Density-matrix bounds for doublet CaN as its bond stretches, (5e, 7o)

The bond length is set to r = 1.7, 2.04, 2.4, 3, 3.5, 4.1 and 5.1 Å. At each point H is the Coulomb Hamiltonian of 5 electrons in the 7 natural orbitals of a ²A₂ CASSCF/def2-TZVP solution, with 11 inner orbitals (7 a₁, 2 b₁, 2 b₂) kept full. This finite model is defined by its integrals in double precision, and its lower bounds say nothing about the continuum.

Orbitals at 2.04 Å (C2v labels; main atomic weights; outer means beyond the valence shells):
1 (a₁): σ on N; N 2p 74%, N 2s 18%
2 (a₁): σ on Ca; Ca 4s 81%, Ca 4p 15%
3 (b₁), 4 (b₂): N 2pπ
5 (a₁): outer N pσ
6 (b₁), 7 (b₂): outer N pπ

E(r) is H's lowest doublet eigenvalue, in millihartree (mEh) from −731.042 hartree. The correlation energy will mean its depth below Φ, the high-spin determinant of these orbitals with most weight in that state (or the lowest, where none has any). How do the lower bounds hold up along this path, and what do they prove about its shape?

Energy bounds are rounded outwards (lower ones down, upper ones up). The gaps and percentages that follow come from the printed numbers.

⟨H⟩ is linear in the one- and two-electron density matrices (the moments), so its minimum under conditions that every state obeys is a lower bound, here certified in interval arithmetic. The minimizing moments are called the optimum. With annihilators a, occupations n = a†a and their total N, ⟨B†B⟩ ≥ 0 for any linear combination B of monomials aa (D), a†a† (Q) or a†a (G). For aaa (T1) or a†aa (T2), the three-electron terms cancel in ⟨B†B + BB†⟩ ≥ 0. With S_z = S = 1/2, the sum rules are ⟨X(N↑ − 3)⟩ = ⟨X(N↓ − 2)⟩ = ⟨XS₊⟩ = 0 for X = 1 or a†a.

Full CI gives the trial state Ψ (²A₂), which is numerically exact, so the gaps below are the lower bounds' own slack.
r | natural occupations | weight of Φ | correlation energy | E ≤
1.7 Å | 1.98 1.00 0.99 0.99 0.02 0.01 0.01 | < 0.01 | 129 | −16.390
2.04 Å | 1.98 1.00 0.99 0.99 0.02 0.01 0.01 | < 0.01 | 127 | −127.092
2.4 Å | 1.97 1.00 0.99 0.99 0.03 0.01 0.01 | < 0.01 | 132 | −142.693
3 Å | 1.94 1.00 0.99 0.99 0.06 0.01 0.01 | < 0.01 | 145 | −114.361
3.5 Å | 1.84 1.00 0.99 0.99 0.16 0.01 0.01 | < 0.01 | 163 | −89.066
4.1 Å | 1.51 1.00 1.00 1.00 0.49 0.00 0.00 | < 0.01 | 208 | −74.706
5.1 Å | 1.19 1.00 1.00 1.00 0.81 0.00 0.00 | < 0.01 | 178 | −70.814
At every point, Φ is a poor reference. It may lie well above the Hartree–Fock determinant, which would make the relative gaps there look smaller.

Lower bounds, with each gap as a share of the correlation energy:
r | DQ | DQG | DQG+T1 | DQG+T1+T2
1.7 Å | −348 (257%) | −23.76 (5.7%) | −22.36 (4.6%) | −16.553 (0.13%)
2.04 Å | −454 (257%) | −133.07 (4.7%) | −131.79 (3.7%) | −127.269 (0.14%)
2.4 Å | −506 (275%) | −148.66 (4.5%) | −147.16 (3.4%) | −142.930 (0.18%)
3 Å | −567 (312%) | −122.45 (5.6%) | −119.53 (3.6%) | −114.747 (0.27%)
3.5 Å | −631 (332%) | −101.09 (7.4%) | −95.39 (3.9%) | −89.526 (0.28%)
4.1 Å | −695 (298%) | −86.60 (5.7%) | −81.02 (3.0%) | −74.900 (0.093%)
5.1 Å | −741 (377%) | −80.24 (5.3%) | −77.80 (3.9%) | −70.842 (0.016%)
mean seconds | 0.1 | 0.2 | 0.5 | 3.2

Next is the DQG optimum, uncertified. An eigenvalue is the least value of a condition's mean square over B with coefficients of norm 1 (– if above −10⁻⁵).
r | DQG gap | largest difference from Ψ's occupations | T1 eigenvalue | T2 eigenvalue | gap closed by T1
1.7 Å | 7.37 | 0.031 | −0.0063 | −0.0083 | 19%
2.04 Å | 5.978 | 0.010 | −0.0042 | −0.0086 | 21%
2.4 Å | 5.967 | 0.011 | −0.0050 | −0.010 | 25%
3 Å | 8.089 | 0.041 | −0.018 | −0.021 | 36%
3.5 Å | 12.024 | 0.070 | −0.039 | −0.046 | 47%
4.1 Å | 11.894 | 0.045 | −0.043 | −0.056 | 47%
5.1 Å | 9.426 | 0.066 | −0.024 | −0.052 | 26%

At 2.04 Å, Ψ has the leading weights |2111000⟩ 0.981, |0111200⟩ 0.0052, |1101110⟩ 0.0045 (digits are occupations of that point's natural orbitals, in order). The DQG optimum violates T1, for example on orbitals 1 [σ on N], 2 [σ on Ca] and 5 [outer N pσ]. Take B₁ = a₅↓a₂↓a₁↑ and B₂ = a₅↓a₂↑a₁↓ (braces are anticommutators).
rounded mean of | Ψ | DQG
{B₁†, B₁} = n₁↑n₂↓n₅↓ + (1−n₁↑)(1−n₂↓)(1−n₅↓) = 1 − n₁↑ − n₂↓ − n₅↓ + n₁↑n₂↓ + n₁↑n₅↓ + n₂↓n₅↓ | 0.0055 | 0.0094
{B₂†, B₂} = n₁↓n₂↑n₅↓ + (1−n₁↓)(1−n₂↑)(1−n₅↓) | 0.0014 | 0.0013
{B₁†, B₂} = [n₅↓ + (1−n₅↓)]a†₁↑a†₂↓a₂↑a₁↓ = a†₁↑a†₂↓a₂↑a₁↓ | −0.0010 | −0.0064
In the last column the cross term's size exceeds the Cauchy–Schwarz limit √(0.0094×0.0013) = 0.0035. For B = B₁ + 2B₂, ⟨B†B + BB†⟩ = 0.0094 + 4×0.0013 − 4×0.0064 = −0.0110, against 0.0071 in Ψ. Alone, this 2×2 block gives E ≥ −133.01, closing 1.0% of the gap.

That optimum also violates T2, for example on orbitals 3, 4 [N 2pπ] and 7 [outer N pπ]. For B = a†₃↓a₇↑a₄↑, {B†, B} = (1−n₃↓)n₄↑n₇↑ + n₃↓(1−n₄↑)(1−n₇↑) = n₃↓ − n₃↓n₄↑ − n₃↓n₇↑ + n₄↑n₇↑ has the mean 0.0006 in Ψ, but −0.0015 in that optimum. Alone, this inequality gains next to nothing.

At 3.5 Å, where the DQG gap is largest in mEh, Ψ has the leading weights |2111000⟩ 0.895, |0111200⟩ 0.051, |1111100⟩ 0.035. The DQG optimum violates T1, for example on orbitals 1 [σ], 2 [σ on Ca] and 5 [σ*]. Take B₁ = a₅↑a₂↑a₁↓ and B₂ = a₅↑a₂↓a₁↑.
rounded mean of | Ψ | DQG
{B₁†, B₁} = n₁↓n₂↑n₅↑ + (1−n₁↓)(1−n₂↑)(1−n₅↑) = 1 − n₁↓ − n₂↑ − n₅↑ + n₁↓n₂↑ + n₁↓n₅↑ + n₂↑n₅↑ | 0.012 | 0.037
{B₂†, B₂} = n₁↑n₂↓n₅↑ + (1−n₁↑)(1−n₂↓)(1−n₅↑) | 0.017 | 0.014
{B₁†, B₂} = [n₅↑ + (1−n₅↑)]a†₁↓a†₂↑a₂↓a₁↑ = a†₁↓a†₂↑a₂↓a₁↑ | −0.006 | −0.050
In the last column the cross term's size exceeds the Cauchy–Schwarz limit √(0.037×0.014) = 0.023. For B = B₁ + B₂, ⟨B†B + BB†⟩ = 0.037 + 0.014 − 2×0.050 = −0.049, against 0.017 in Ψ. Alone, this 2×2 block gives E ≥ −100.47, closing 5.2% of the gap.

That optimum also violates T2, for example on orbitals 1 [σ], 2 [σ on Ca] and 5 [σ*]. Take B₁ = a†₂↓a₅↑a₁↓ and B₂ = a†₂↑a₅↑a₁↑.
rounded mean of | Ψ | DQG
{B₁†, B₁} = n₁↓(1−n₂↓)n₅↑ + (1−n₁↓)n₂↓(1−n₅↑) = n₂↓ − n₁↓n₂↓ + n₁↓n₅↑ − n₂↓n₅↑ | 0.016 | 0.052
{B₂†, B₂} = n₁↑(1−n₂↑)n₅↑ + (1−n₁↑)n₂↑(1−n₅↑) | 0.020 | 0.016
{B₁†, B₂} = −[n₅↑ + (1−n₅↑)]a†₁↓a†₂↑a₂↓a₁↑ = −a†₁↓a†₂↑a₂↓a₁↑ | 0.006 | 0.050
In the last column the cross term's size exceeds the Cauchy–Schwarz limit √(0.052×0.016) = 0.029. For B = B₁ − B₂, ⟨B†B + BB†⟩ = 0.052 + 0.016 − 2×0.050 = −0.032, against 0.024 in Ψ. Alone, this 2×2 block gives E ≥ −100.70, closing 3.2% of the gap.

At 5.1 Å, Ψ has the leading weights |2111000⟩ 0.440, |1111100⟩ 0.306, |0111200⟩ 0.252. The DQG optimum violates T1, for example on orbitals 1 [σ], 2 [σ on Ca] and 5 [σ*]. Take B₁ = a₂↓a₂↑a₁↓ and B₂ = a₅↓a₂↓a₂↑.
rounded mean of | Ψ | DQG
{B₁†, B₁} = n₁↓n₂↑n₂↓ + (1−n₁↓)(1−n₂↑)(1−n₂↓) = 1 − n₁↓ − n₂↑ − n₂↓ + n₁↓n₂↑ + n₁↓n₂↓ + n₂↑n₂↓ | 0.000 | 0.019
{B₂†, B₂} = n₂↑n₂↓n₅↓ + (1−n₂↑)(1−n₂↓)(1−n₅↓) | 0.000 | −0.003
{B₁†, B₂} = [n₂↑n₂↓ − (1−n₂↑)(1−n₂↓)]a†₁↓a₅↓ = −(1 − n₂↑ − n₂↓)a†₁↓a₅↓ | 0.000 | 0.017
The last column's −0.003 for B₂ is already impossible, and the cross term makes it worse. For B = B₁ − B₂, ⟨B†B + BB†⟩ = 0.019 − 0.003 − 2×0.017 = −0.018, against 0.000 in Ψ. Alone, this 2×2 block, the better of two tried, gives E ≥ −80.03, closing 2.2% of the gap.

One point's lower bound and another's upper bound enclose E(5.1 Å) − E(2.4 Å), which the trial energies put at 71.879.
conditions | at least | at most | width over that
DQG | −80.24 − (−142.693) = 62.453 | −70.814 − (−148.66) = 77.846 | 21%
DQG+T1 | −77.80 − (−142.693) = 64.893 | −70.814 − (−147.16) = 76.346 | 16%
DQG+T1+T2 | −70.842 − (−142.693) = 71.851 | −70.814 − (−142.930) = 72.116 | 0.37%
DQG proves that 2.4 Å is the lowest of these points in this orbital space, whereas DQ cannot rule out 1.7 Å, 2.04 Å, 3 Å, 3.5 Å, 4.1 Å or 5.1 Å. That order need not hold for the real molecule.